A moment bootstrap for the extended Hubbard model on the staggered dimer ladder at n = 1

Spin-½ electrons move on an infinite one-dimensional lattice with sites A, B, C and D in each cell. Each cell's bonds, with the far end's cell offset in brackets, are of three types:
  α (strong legs): A–B, D–C(1), with t = 1, V = 1
  β (weak legs): C–D, B–A(1), with t = 0.3, V = 0.3
  γ (rungs): A–C, B–D, with t = 0.5, V = 0.5
Each site has three bonds.

  H = Σ_bonds [−t T_ij + V q_i q_j] + Σ_sites (U/2) q_i²,

with T_ij = Σ_σ (c†_iσ c_jσ + h.c.) and q_i = n_i − 1. Here U = 1. There is n = 1 electron per site, and e is the ground-state energy per site. Which families of operators raise the lower bound on e most?

Bounds on e are rounded outwards (lower ones down, upper ones up). Gaps and percentages come from the rounded bounds.

For any operators O_a, the matrix ⟨O_a† O_b⟩ is positive semidefinite. The expectation values (moments) of a ground state averaged over the symmetries of H, particle–hole included, obey this. So the least energy of all symmetric moments that do, and that have the given density, is a lower bound, which a sum of squares certifies. Sites are named by position, so B1 is site B of cell 1. The equation of motion
  [c↑(A1), H] = −0.3 c↑(B0) + (n↓(A1) − ½) c↑(A1) − c↑(B1) − 0.5 c↑(C1) + 0.3 q(B0) c↑(A1) + q(B1) c↑(A1) + 0.5 q(C1) c↑(A1)
suggests which O to try.

Positive density matrices on single bonds, kept throughout, give e ≥ −2.01108. At that optimum the amplitudes g = ⟨c†_i↑ c_j↑⟩ around a site have Σg² = 3 × 0.497² ≈ 0.741, above Pauli's limit ⟨n↑⟩(1 − ⟨n↑⟩) = 0.500 × 0.500 ≈ 0.250. Operators are taken from windows: those of radius 0 to 4, counted in bonds, around the sites B0 A1 hold 2, 6, 10, 14 and 18 sites. Taking as O every c_i and c†_i in the largest window gives −1.36824. That optimum has Σg² = 0.425² + 0.095² + 0.155² ≈ 0.214. The site is empty, spin up, spin down or doubly occupied with probabilities 0.381, 0.119, 0.119 and 0.381, for which Cauchy–Schwarz allows 0.119(√0.381 + √0.381)² ≈ 0.181, so no state has these moments. Adding b_iσ = (2n_i,−σ − 1)c_iσ gives −1.29877. With windows of radius 0, 1, 2, 3 and 4 this bound is −2.01108, −1.35174, −1.30433, −1.29905 and −1.29877.

Upper bounds come from trial states. Uncorrelated sites, filled at random so as to minimize just the on-site terms, have energy 0. A Hartree–Fock state with no appreciable local spins and about equal densities on all sites gives e ≤ −1.05724. Matrix-product states of bond dimension 16, 40 and 100 give e ≤ −1.06565, −1.07209 and −1.07221. A gap is the distance from a lower bound to −1.07221, relative to the energy 1.07221 gained over the uncorrelated sites.

Each round now tries every remaining family and keeps the best. One-site operators fill the window of radius 3, and the others that of radius 2, which has 12 bonds. Here a pair i, j is a bond; a triple i, j, k is any three connected sites; l is two bonds from i; S is the spin. Adjoints and all spin components are included. The 4-site ρ is the density matrix of the sites A0 B0 C0 D0. A ground state also has ⟨[H, O]⟩ = 0, which is tried for number-conserving O of low degree whose equation needs no new moments. Trials above a size limit were skipped. Each entry is the rise of the rounded lower bound, in percent of the distance 0.22656 from −1.29877 to the upper bound, and 0 stands for anything under 0.05.
family | new moments at first | round 1 | round 2 | round 3
{n_i, n_i², S_i, c†_i c_j} | 150 | 70.5 | 4.0 | not tried
{c_i c_i, c_i c_j} | 56 | 0 | 0 | 0.2
q_i c_j | 104 | 86.2 | kept | kept
S_i c_j | 137 | 10.2 | 5.7 | not tried
c†_i c_j c_j | 101 | 3.7 | 2.8 | not tried
S_i S_j | 53 | 0 | 0 | not tried
S_i b_j | 137 | 10.5 | 1.4 | not tried
c†_i c_j c_k | 1176 | 8.1 | 10.4 | kept
c_i c_j c_k | 187 | 0 | 0 | not tried
c_i c_l | 62 | 0 | 0 | 0
4-site ρ | 260 | 45.0 | 5.3 | not tried
⟨[H, O]⟩ = 0 | 0 | no equations | 0.7 | 0.2
Once q_i c_j is in, the gain from ⟨[H, O]⟩ = 0 grows from 0% to 0.7%. Most of what {n_i, n_i², S_i, c†_i c_j} offered in round 1 is also supplied by q_i c_j. Most of what 4-site ρ offered in round 1 is also supplied by q_i c_j.

In the ladder each row adds to those above it. The last columns are some uncertified means at one optimum. Sums and limits use their unrounded values.
added | moments | largest matrix | seconds for this solve alone | lower bound | gap | T_ij on β | T_ij on γ | q_i q_j on γ | S_i·S_j on β | S_i·S_j on γ | Σg² | its Cauchy–Schwarz limit
bonds only | 19 | 4 | <0.1 | −2.01108 | 88% | 1.988 | 1.988 | −0.555 | −0.334 | −0.334 | 0.741 | 0.247
c_i | 33 | 18 | <0.1 | −1.36824 | 28% | 0.381 | 0.620 | −0.763 | −0.071 | −0.085 | 0.214 | 0.181
b_i | 63 | 36 | <0.1 | −1.29877 | 21% | 0.260 | 0.454 | −0.604 | −0.111 | −0.122 | 0.222 | 0.239
q_i c_j | 167 | 60 | <0.1 | −1.10357 | 2.9% | 0.240 | 0.420 | −0.246 | −0.074 | −0.078 | 0.210 | 0.245
c†_i c_j c_k | 1563 | 180 | 4 | −1.08011 | 0.74% | 0.242 | 0.359 | −0.156 | −0.027 | −0.022 | 0.221 | 0.248
⟨[H, O]⟩ = 0 | 1563 | 180 | 6 | −1.07958 | 0.69% | 0.235 | 0.355 | −0.154 | −0.017 | −0.015 | 0.221 | 0.247
A spin with three neighbours has Σ_j S_i·S_j ≥ −1.25. In the row 'b_i', a site holds a spin with probability 0.396, which allows −0.495, yet the sum is −0.512. The later rows respect this to 0.01.

From the bound −1.07958 after round 3, leaving out q_i c_j costs 0.20079; c_i costs 0.15208; c†_i c_j c_k costs 0.02250; b_i costs 0.00568; ⟨[H, O]⟩ = 0 costs 0.00053.

The gap 0.00737 of the best bound splits among the terms of H by the difference of their uncertified means:
term | coefficient per site | mean in the bound | in the best trial state | part of the gap
q_i² | 0.5 | 0.55075 | 0.52715 | −0.0118
T_ij on α bonds | −0.5 | 1.83310 | 1.87557 | −0.0212
q_i q_j on α bonds | 0.5 | −0.51263 | −0.49037 | 0.0111
T_ij on β bonds | −0.15 | 0.23505 | 0.18790 | 0.0071
q_i q_j on β bonds | 0.15 | −0.13151 | −0.07156 | 0.0090
T_ij on γ bonds | −0.25 | 0.35458 | 0.34555 | 0.0023
q_i q_j on γ bonds | 0.25 | −0.15381 | −0.11005 | 0.0109

Result: −1.07958 ≤ e ≤ −1.07221, a gap of 0.69%. The best mean-field energy found, −1.05724, is too high by 0.01497 to 0.02234.